Building the Kantorovich potential of four electrons on 8 sites of a body-centred cubic lattice

A finite lattice model has four electrons, at most one per site. With coordinates in units of 1/√3, the sites are A (2,3,0), B (3,0,1), C (3,2,1), D (2,1,2), E (2,3,2), F (1,2,3), G (2,1,4), H (0,3,4). The softened Coulomb pair energy 300/√(r² + 9) is rounded to w = 95, 93, 88, 84, 83, 77, 76, 71 at squared distances r² = 1, 4/3, 8/3, 11/3, 4, 19/3, 20/3, 9. The mean occupations are ρ = A 0.15, B 0.35, C 0.2, D 0.5, E 0.3, F 0.65, G 0.9, H 0.95. A plan is a mixture of configurations (lists of occupied sites) with these means, and V is the least mean repulsion of any plan. No quantum state with these occupations has less.

The pair energies are
   B  C  D  E  F  G  H
A 84 95 88 93 84 76 76
B    93 95 84 83 84 71
C       95 95 88 84 77
D          93 95 93 83
E             95 88 88
F                95 95
G                   88

Given any potential u on the sites, call a configuration's repulsion minus its sum of u its net energy. If c is the lowest of the 70 net energies, averaging gives V ≥ c + Σ u_i ρ_i. Start from u = 0. The lowest configuration is ABGH, so V ≥ c = 84 + 76 + 76 + 84 + 71 + 88 = 479.

If every lowest configuration has at most k electrons in a set S, but ρ(S) > k, raising u on S by δ gains δ(ρ(S) − k), until a fuller configuration ties. Each step scans many sets for an S with a large gain. It lists the configurations that are lowest, then one that ties with them soonest and its present net energy.
1. S = DEFG has ρ = 2.35 but gets 1 from ABGH. BEGH has 2 there, at 503, so δ = 24. Now u = (0, 0, 0, 24, 24, 24, 24, 0), c = 455, V ≥ 511.4.
2. S = CFH has ρ = 1.8 but gets 1 from ABGH, BEGH. AFGH has 2 there, at 514 − 24 − 24 = 466, so δ = 11. Now u = (0, 0, 11, 24, 24, 35, 24, 11), c = 444, V ≥ 520.2.
3. S = DEFGH has ρ = 3.3 but gets at most 3 from ABGH, AFGH, BEGH. DEGH has 4 there, at 533 − 24 − 24 − 24 − 11 = 450, so δ = 6. Now u = (0, 0, 11, 30, 30, 41, 30, 17), c = 426, V ≥ 522.
4. S = BCDF has ρ = 1.7 but gets 1 from AFGH, BEGH, DEGH. BEFG has 2 there, at 529 − 30 − 41 − 30 = 428, so δ = 2. Now u = (0, 2, 13, 32, 30, 43, 30, 17), c = 424, V ≥ 523.4.
5. S = DFH has ρ = 2.1 but gets at most 2 from AFGH, BEFG, BEFH, BEGH, BFGH, CFGH, DEFG, DEGH. DEFH has 3 there, at 549 − 32 − 30 − 43 − 17 = 427, so δ = 3. Now u = (0, 2, 13, 35, 30, 46, 30, 20), c = 418, V ≥ 523.7.
6. S = ABCD has ρ = 1.2 but gets 1 from AFGH, BEFH, BFGH, CFGH, DEFG, DEFH, DEGH, DFGH. ADGH has 2 there, at 504 − 35 − 30 − 20 = 419, so δ = 1. Now u = (1, 3, 14, 36, 30, 46, 30, 20), c = 417, V ≥ 523.9.

The lowest configurations can now be mixed into ρ, and such a plan attains the bound:
probability | configuration | repulsion | sum of u
0.25 | BFGH | 83 + 84 + 71 + 95 + 95 + 88 = 516 | 99
0.25 | DEGH | 93 + 93 + 83 + 88 + 88 + 88 = 533 | 116
0.2 | CFGH | 88 + 84 + 77 + 95 + 95 + 88 = 527 | 110
0.1 | ADGH | 88 + 76 + 76 + 93 + 83 + 88 = 504 | 87
0.1 | BDFH | 95 + 83 + 71 + 95 + 83 + 95 = 522 | 105
0.05 | AFGH | 84 + 76 + 76 + 95 + 95 + 88 = 514 | 97
0.05 | DEFG | 93 + 95 + 93 + 95 + 88 + 95 = 559 | 142
Hence V = 0.25·516 + 0.25·533 + 0.2·527 + 0.1·504 + 0.1·522 + 0.05·514 + 0.05·559 = 523.9, which is 63.66 below the mean field, Σ_{i<j} w_ij ρ_i ρ_j ≈ 587.56. Relative to that 63.66, the gap was 71% initially, 20% after step 1, 3.0% after step 3 and 0.31% after step 5.

Since c doesn't depend on ρ, the same u is a tangent bound for every other density:
charge moved | tangent bound | exact | an optimal plan
0.15 from F to A | 523.9 − 0.15·45 = 517.15 | 517.45 | 0.3 ADGH + 0.2 CFGH + 0.15 BFGH + 0.15 DEGH + 0.05 BDFH + 0.05 BEFG + 0.05 BEFH + 0.05 BEGH
0.2 from B to A | 523.9 − 0.2·2 = 523.5 | 523.5 | 0.25 AFGH + 0.25 DEGH + 0.2 CFGH + 0.1 ADGH + 0.1 BDFH + 0.05 BFGH + 0.05 DEFG
0.25 from H to F | 523.9 + 0.25·26 = 530.4 | 530.4 | 0.3 DEFG + 0.25 BFGH + 0.2 CFGH + 0.1 ADGH + 0.1 BDFH + 0.05 AFGH
0.3 from E to A | 523.9 − 0.3·29 = 515.2 | 515.25 | 0.35 ADGH + 0.25 BFGH + 0.2 CFGH + 0.1 BDFH + 0.05 ADFG + 0.05 AFGH